Which of P, Q, G, T1 and T2 are needed: 8 electrons in 8 orbitals of oxaziridine with its C–N bond stretched to 1.80 Å

Oxaziridine (CH₃NO, SMILES C1NO1), with its C–N bond stretched from 1.41 to 1.80 Å. Bond lengths in Å: C–O 1.38; C–H4, C–H5 1.08. We keep 8 electrons in 8 atom-centred combinations of RHF/def2-SVP orbitals, and freeze the other 16. They are 1 = sp(C→O), 2 = sp(O→C), 3 = sp(C→H5), 4 = s(H5), 5 = sp(C→H4), 6 = s(H4), 7 = p(C), 8 = p(N).

H = Σ h_pq E_pq + ½ Σ (pq|rs)(E_pq E_rs − δ_qr E_ps), where E_pq = a_p†a_q + b_p†b_q, and a and b annihilate up and down electrons. Our bounds are for this finite model, defined by these rounded integrals, with h_pq = h_qp, (pq|rs) = (qp|rs) = (rs|pq) and all others zero. Repulsion integrals under 12 were replaced by their mean field. All energies are in millihartree.
h11 = −3768, h22 = −3474, h33 = −3758, h44 = −2750, h55 = −3754, h66 = −2737, h77 = −3609, h88 = −2635, h12 = −526, h13 = −35, h14 = −74, h15 = −30, h16 = −68, h17 = 71, h18 = 61, h23 = −46, h24 = −44, h25 = −45, h26 = −45, h27 = 59, h28 = 67, h34 = −398, h35 = 16, h36 = −93, h37 = 25, h38 = 24, h45 = −93, h46 = −68, h47 = 10, h48 = 20, h56 = −398, h57 = 33, h58 = 22, h67 = 18, h68 = 21, h78 = −113
(11|11) = 775, (11|22) = 540, (11|33) = 636, (11|44) = 372, (11|55) = 635, (11|66) = 373, (11|77) = 591, (11|88) = 309, (22|22) = 1047, (22|33) = 386, (22|44) = 266, (22|55) = 385, (22|66) = 266, (22|77) = 403, (22|88) = 335, (33|33) = 831, (33|44) = 511, (33|55) = 640, (33|66) = 369, (33|77) = 614, (33|88) = 287, (44|44) = 799, (44|55) = 369, (44|66) = 252, (44|77) = 377, (44|88) = 222, (55|55) = 832, (55|66) = 512, (55|77) = 613, (55|88) = 286, (66|66) = 800, (66|77) = 376, (66|88) = 222, (77|77) = 635, (77|88) = 347, (88|88) = 738
(12|12) = 18, (13|13) = 60, (15|15) = 60, (17|17) = 51, (34|34) = 16, (35|35) = 56, (37|37) = 68, (56|56) = 16, (57|57) = 68
(11|12) = 37, (11|13) = 25, (11|14) = 22, (11|15) = 26, (11|16) = 22, (11|17) = −21, (11|34) = −19, (11|35) = −43, (11|36) = 26, (11|37) = 12, (11|45) = 26, (11|56) = −19, (11|78) = −13, (22|12) = 15, (22|13) = 26, (22|14) = 18, (22|15) = 26, (22|16) = 18, (22|17) = −28, (22|23) = −30, (22|25) = −30, (22|34) = −12, (22|35) = −41, (22|36) = 18, (22|45) = 17, (22|56) = −12, (33|13) = 15, (33|15) = −49, (33|16) = 24, (33|23) = 15, (33|25) = 15, (33|36) = 32, (33|56) = −22, (33|57) = 19, (33|78) = −15, (44|14) = −28, (44|15) = −34, (44|34) = 30, (44|36) = 19, (44|45) = −32, (44|47) = 12, (44|57) = 13, (55|13) = −49, (55|14) = 23, (55|15) = 15, (55|23) = 15, (55|25) = 15, (55|34) = −22, (55|37) = 20, (55|45) = 32, (55|78) = −16, (66|13) = −34, (66|14) = 12, (66|16) = −28, (66|36) = −33, (66|37) = 14, (66|45) = 19, (66|56) = 30, (77|14) = 12, (77|16) = 12, (77|17) = −33, (77|36) = 17, (77|37) = −26, (77|45) = 17, (77|57) = −28, (88|17) = −36, (88|35) = −17, (88|37) = −27, (88|57) = −27
(13|15) = −12, (13|35) = −24, (13|36) = 12, (13|57) = 19, (15|35) = −25, (15|37) = 19, (15|45) = 12, (17|35) = 19, (17|37) = 20, (17|57) = 20, (37|57) = 26

We want the energy E of the lowest singlet to within 3. In which order should the standard conditions be added, and which make others redundant? The variational 2-RDM (two-electron reduced density matrix) lower bound, or bootstrap, is a semidefinite program. Its unknowns are the one- and two-body moments (expectation values), and it minimizes ⟨H⟩ under conditions that the true state meets. The moments that it finds, the minimizer, need not be those of any state. They can be taken real, and averaged over spin rotations. They obey the sum rules ⟨N⟩ = 8, ⟨E_pq N⟩ = 8⟨E_pq⟩ and ⟨S²⟩ = 0, with ⟨b_p†a_q S₊⟩ = 0 since S₊ = Σ a_p†b_p annihilates a singlet. The usual conditions are ⟨O†O⟩ ≥ 0 for every O that removes two electrons (the P condition), adds two (Q) or moves one (G), and each splits into a singlet and a triplet block by the spin of O. We start with P alone. We leave aside doublet T2, which is by far the largest block. At each step we try several further conditions, and keep the cheapest that meets the target, or else the cheapest that gains at least nine tenths as much as the best.

For orbital 1, say, α1 = a1†a1, β1 = b1†b1, α1′ = 1 − α1, n1 = E11, m1 = 2 − n1, q1 = n1 − 1, S1 is its spin, and s1 projects on single occupation. A configuration lists the number of electrons in each orbital. The upper bound comes from a trial state, here the lowest singlet eigenvector, at −17704.691. Its main configurations, with their weights rounded down, are 11111111 12.6%, 02111111 7.6%, 11112011 5.7%, 11201111 5.5%, 11111102 4.5%, 02112011 3.8%. Numbers are computed in floating point unless they are called proved. Proved bounds are rounded outwards. Unproved energies and gains can be off by 1 in their last digit, as we round them so that they add up. Working uses the printed numbers, an expectation value given without working uses the unrounded moments, and a 0 may be a small number rounded.

Step 1. P alone gives −21609.496, which leaves a gap of 3904.805. We show a few of the moments, rounded, in units of 10⁻³. We mostly pick ones that differ a lot from the trial state's, or that a test below depends on.
moment | meaning | trial state | minimizer
q2 | excess electrons in sp(O→C) | 217 | 2163
s2 | sp(O→C) singly occupied | 557 | 3140
q1q2 | excess electrons in sp(C→O) times excess electrons in sp(O→C) | −438 | −2504
q2q3 | excess electrons in sp(O→C) times excess electrons in sp(C→H5) | 39 | 3714
q2q5 | excess electrons in sp(O→C) times excess electrons in sp(C→H4) | 42 | 3674
E21 | an electron from sp(C→O) to sp(O→C) | 952 | 1462
E53 | an electron from sp(C→H5) to sp(C→H4) | −3 | 1209
Against the trial state, the minimizer changes the terms of H that move no electrons by −2340.51. Among the others, it saves most on moving an electron from sp(C→H5) to sp(C→H4) (−639.41), then an electron from sp(C→O) to sp(O→C) (−573.36).

To find the numbered tests, we scan thousands of simple inequalities at the minimizer, and pick a few that it breaks, favouring short ones with a large estimated gain.

(1) An orbital that is empty or doubly occupied acts as a spin ½ (Anderson's pseudospin), which adding a pair flips. W = ¼[(n1 − 1)(n2 − 1) − (E12² + E21²)] is a product of the pseudospins of sp(C→O) and sp(O→C). It is ¼ or −¾ if neither is singly occupied, and otherwise 0. So W ≥ −¾(1 − s2).
⟨¾(1 − s2) + W⟩ = ⟨¾ − ¾ s2 + ¼ q1q2 − ½ E21²⟩ = 750 − ¾(3140) + ¼(−2504) − ½(−49) = −2206.5, which is impossible. The trial state gives 34.

Erdahl's T1 condition is ⟨O†O + OO†⟩ ≥ 0 for any sum O of products of three annihilators. The three-body terms cancel. T2 is like T1, but for products of a creator followed by two annihilators. Doublet or quartet limits O to that spin.
A condition's cost is its number of Lagrange multipliers: one for an equation or inequality, and r(r + 1)/2 for each spin block with r rows, which makes 6304 for P, Q and G. Its least eigenvalue is that of its matrix at the current minimizer, in the moments' units, with a row for each distinct product of operators. Its gain is the rise in the bound when we add it and solve again.
condition | cost | least eigenvalue | gain
singlet Q | 666 | −2965 | 3299.754
triplet Q | 406 | −995 | 2256.719
singlet G | 2080 | −11881 | 3857.222
triplet G | 2080 | −5940 | 3492.008
doublet T1 | 14196 | −2976 | 3693.903
quartet T1 | 1596 | −999 | 2175.519
quartet T2 | 25200 | −5944 | 3613.853
We keep singlet G, and the gap falls to 47.583.

Step 2.
moment | meaning | trial state | minimizer
S1·S2 | spin correlation of sp(C→O) and sp(O→C) | −412 | −477
S5·S7 | spin correlation of sp(C→H4) and p(C) | 20 | 45
E53 | an electron from sp(C→H5) to sp(C→H4) | −3 | 3
E87m7 | an electron from p(C) to p(N), times holes in p(C) | 575 | 606
E87n8 | an electron from p(C) to p(N), times electrons in p(N) | 574 | 557

(2) This tests the amplitude for moving an electron from p(C) to p(N) with the T1 operators u = a7a8b8, v = a7b7a8 and w = a1a8b8, writing (u,v) for ⟨u†v + vu†⟩.
(u,u) = ⟨α7α8β8 + α7′α8′β8′⟩ = ⟨½ − ½ s8 + ½ q7q8⟩ = 500 − ½(705) + ½(−295) = 0
(v,v) = ⟨α7β7α8 + α7′β7′α8′⟩ = ⟨½ − ½ s7 + ½ q7q8⟩ = 500 − ½(678) + ½(−295) = 13.5
(w,w) = ⟨α1α8β8 + α1′α8′β8′⟩ = ⟨½ − ½ s8 + ½ q1q8⟩ = 500 − ½(705) + ½(−24) = 135.5
(u,v) = ⟨b8†b7 − b8†b7α7 − b8†b7α8⟩ = ⟨−½ E87n8 + ½ E87m7⟩ = −½(557) + ½(606) = 24.5
(u,w) = ⟨−a7†a1 + a7†a1α8 + a7†a1β8⟩ = ⟨½ E71q8⟩ = ½(18) = 9
(v,w) = ⟨−a1†b8†b7a7⟩ = ⟨−½ E17E87⟩ = −½(32) = −16
For O = 5u − 4v − w, (O,O) = 25(0) + 16(13.5) + 135.5 − 40(24.5) − 10(9) + 8(−16) = −846.5, which is impossible. The trial state gives 38.

(3) This tests a diagonal element of T2 on sp(C→O) and sp(O→C), with u = b1†a1a2.
(u,u) = ⟨α1β1′α2 + α1′β1α2′⟩ = ⟨½ s1 + ⅔ S1·S2⟩ = ½(607) + ⅔(−477) = −14.5, which is impossible. The trial state gives 3.1.

condition | cost | least eigenvalue | gain
singlet Q | 666 | −79 | 15.224
triplet Q | 406 | −8.6 | 4.377
triplet G | 2080 | −66 | 28.199
doublet T1 | 14196 | −92 | 36.335
quartet T1 | 1596 | −8.7 | 6.250
quartet T2 | 25200 | −86 | 38.378
The last addition has cut the gain of triplet Q from 2256.719 to 4.377. We keep doublet T1, and the gap falls to 11.248.

Step 3. The unit is now 10⁻⁴.
moment | meaning | trial state | minimizer
s2 | sp(O→C) singly occupied | 5567 | 5664
S4·S7 | spin correlation of s(H5) and p(C) | −217 | −358
S6·S7 | spin correlation of s(H4) and p(C) | −219 | −363
E53 | an electron from sp(C→H5) to sp(C→H4) | −33 | −8
E21² | a pair from sp(C→O) to sp(O→C) | 3786 | 3569

(4) This tests the amplitude for moving an electron from sp(C→O) to sp(O→C) with the Q operators u = a1†b2†, v = a2†b2† and w = a1†b1†.
⟨u†u⟩ = ⟨α1′β2′⟩ = ⟨¼ − ¼ q1 − ¼ q2 + ¼ q1q2 − ⅓ S1·S2⟩ = 2806
⟨v†v⟩ = ⟨α2′β2′⟩ = ⟨½ − ½ q2 − ½ s2⟩ = 1065
⟨w†w⟩ = ⟨α1′β1′⟩ = ⟨½ − ½ q1 − ½ s1⟩ = 3240
⟨u†v⟩ = ⟨−a2†a1 + a2†a1β2⟩ = ⟨−½ E21 + ½ E21n2⟩ = −1764
⟨u†w⟩ = ⟨−b2†b1 + b2†b1α1⟩ = ⟨−½ E21m1⟩ = −3008
⟨v†w⟩ = ⟨a2†b2†b1a1⟩ = ⟨½ E21²⟩ = 1784
For O = 3u + 3v + w, ⟨O†O⟩ = 9(2806) + 9(1065) + 3240 + 18(−1764) + 6(−3008) + 6(1784) = −1017, which is impossible. The trial state gives 143.

(5) This tests the amplitude for moving an electron from sp(C→O) to sp(O→C) with the G operators u = b1†a1, v = b2†a1 and w = b1†a2.
⟨u†u⟩ = ⟨α1β1′⟩ = ⟨½ s1⟩ = 2814
⟨v†v⟩ = ⟨α1β2′⟩ = ⟨¼ + ¼ q1 − ¼ q2 − ¼ q1q2 + ⅓ S1·S2⟩ = 1091
⟨w†w⟩ = ⟨β1′α2⟩ = ⟨¼ − ¼ q1 + ¼ q2 − ¼ q1q2 + ⅓ S1·S2⟩ = 3248
⟨u†v⟩ = ⟨−b2†b1α1⟩ = ⟨−½ E21 + ½ E21m1⟩ = −1746
⟨u†w⟩ = ⟨a2†a1 − a2†a1β1⟩ = ⟨½ E21m1⟩ = 3008
⟨v†w⟩ = ⟨−a2†b2†b1a1⟩ = ⟨−½ E21²⟩ = −1784
For O = 4u + 3v − 2w, ⟨O†O⟩ = 16(2814) + 9(1091) + 4(3248) + 24(−1746) − 16(3008) − 12(−1784) = −789, which is impossible. The trial state gives 386.

condition | cost | least eigenvalue | gain
singlet Q | 666 | −91 | 4.455
triplet Q | 406 | −7.0 | 0.184
triplet G | 2080 | −140 | 6.837
quartet T1 | 1596 | −6.2 | 0.033
quartet T2 | 25200 | −61 | 3.945
We keep triplet G, and the gap falls to 4.411.

Step 4.
moment | meaning | trial state | minimizer
S3·S5 | spin correlation of sp(C→H5) and sp(C→H4) | 98 | 88
S3·S6 | spin correlation of sp(C→H5) and s(H4) | −105 | −92
S4·S5 | spin correlation of s(H5) and sp(C→H4) | −105 | −93
E31 | an electron from sp(C→O) to sp(C→H5) | 105 | 114
E51 | an electron from sp(C→O) to sp(C→H4) | 56 | 66
Against the trial state, the minimizer changes the terms of H that move no electrons by −5.25. Among the others, it saves most on moving an electron from sp(C→O) to sp(C→H4) (−0.74), then an electron from sp(C→O) to sp(C→H5) (−0.73), then an electron from sp(C→H5) to sp(C→H4) (−0.64).

condition | cost | least eigenvalue | gain
singlet Q | 666 | −20 | 0.746
triplet Q | 406 | −0.61 | 0.000
quartet T1 | 1596 | −2.9 | 0.018
quartet T2 | 25200 | −11 | 0.648
We keep singlet Q, and the gap falls to 3.665.

Step 5.
moment | meaning | trial state | minimizer
S1·S4 | spin correlation of sp(C→O) and s(H5) | −94 | −103
S2·S3 | spin correlation of sp(O→C) and sp(C→H5) | −94 | −103
S2·S4 | spin correlation of sp(O→C) and s(H5) | 87 | 96
E31 | an electron from sp(C→O) to sp(C→H5) | 105 | 112
E53 | an electron from sp(C→H5) to sp(C→H4) | −33 | −17

condition | cost | least eigenvalue | gain
triplet Q | 406 | 2.3 | 0.000
quartet T1 | 1596 | −3.0 | 0.018
quartet T2 | 25200 | −9.2 | 0.452
We keep quartet T2, and the gap falls to 3.213.

We stop here, at our limit of five steps.

The bound falls short of the target.

T2′ extends T2 by letting each of its two squares add its own single annihilators, on any of the same orbitals, to O.
We are left with singlet P, triplet P, singlet G, doublet T1, triplet G, singlet Q and quartet T2, which cost 45294 and leave 3.213. For comparison, P, Q and G leave 14.978, and all nine blocks leave 3.211. Adding all of T2′ to those, at a cost of 164856, would leave 0.228.

For the conditions that we kept, the Lagrange multipliers write H as a constant plus terms with nonnegative expectation values (a sum-of-squares certificate, too long to print). Rounding them and the trial state, checking in exact arithmetic and rounding the result outwards proves −17707.905 ≤ E ≤ −17704.690.
Evaluating the certificate in the trial state shows where the remaining gap is, rounded so as to add up: 0.068 in singlet P, 0.004 in triplet P, 0.705 in singlet G, 1.542 in doublet T1, 0.127 in triplet G, 0.084 in singlet Q and 0.683 in quartet T2.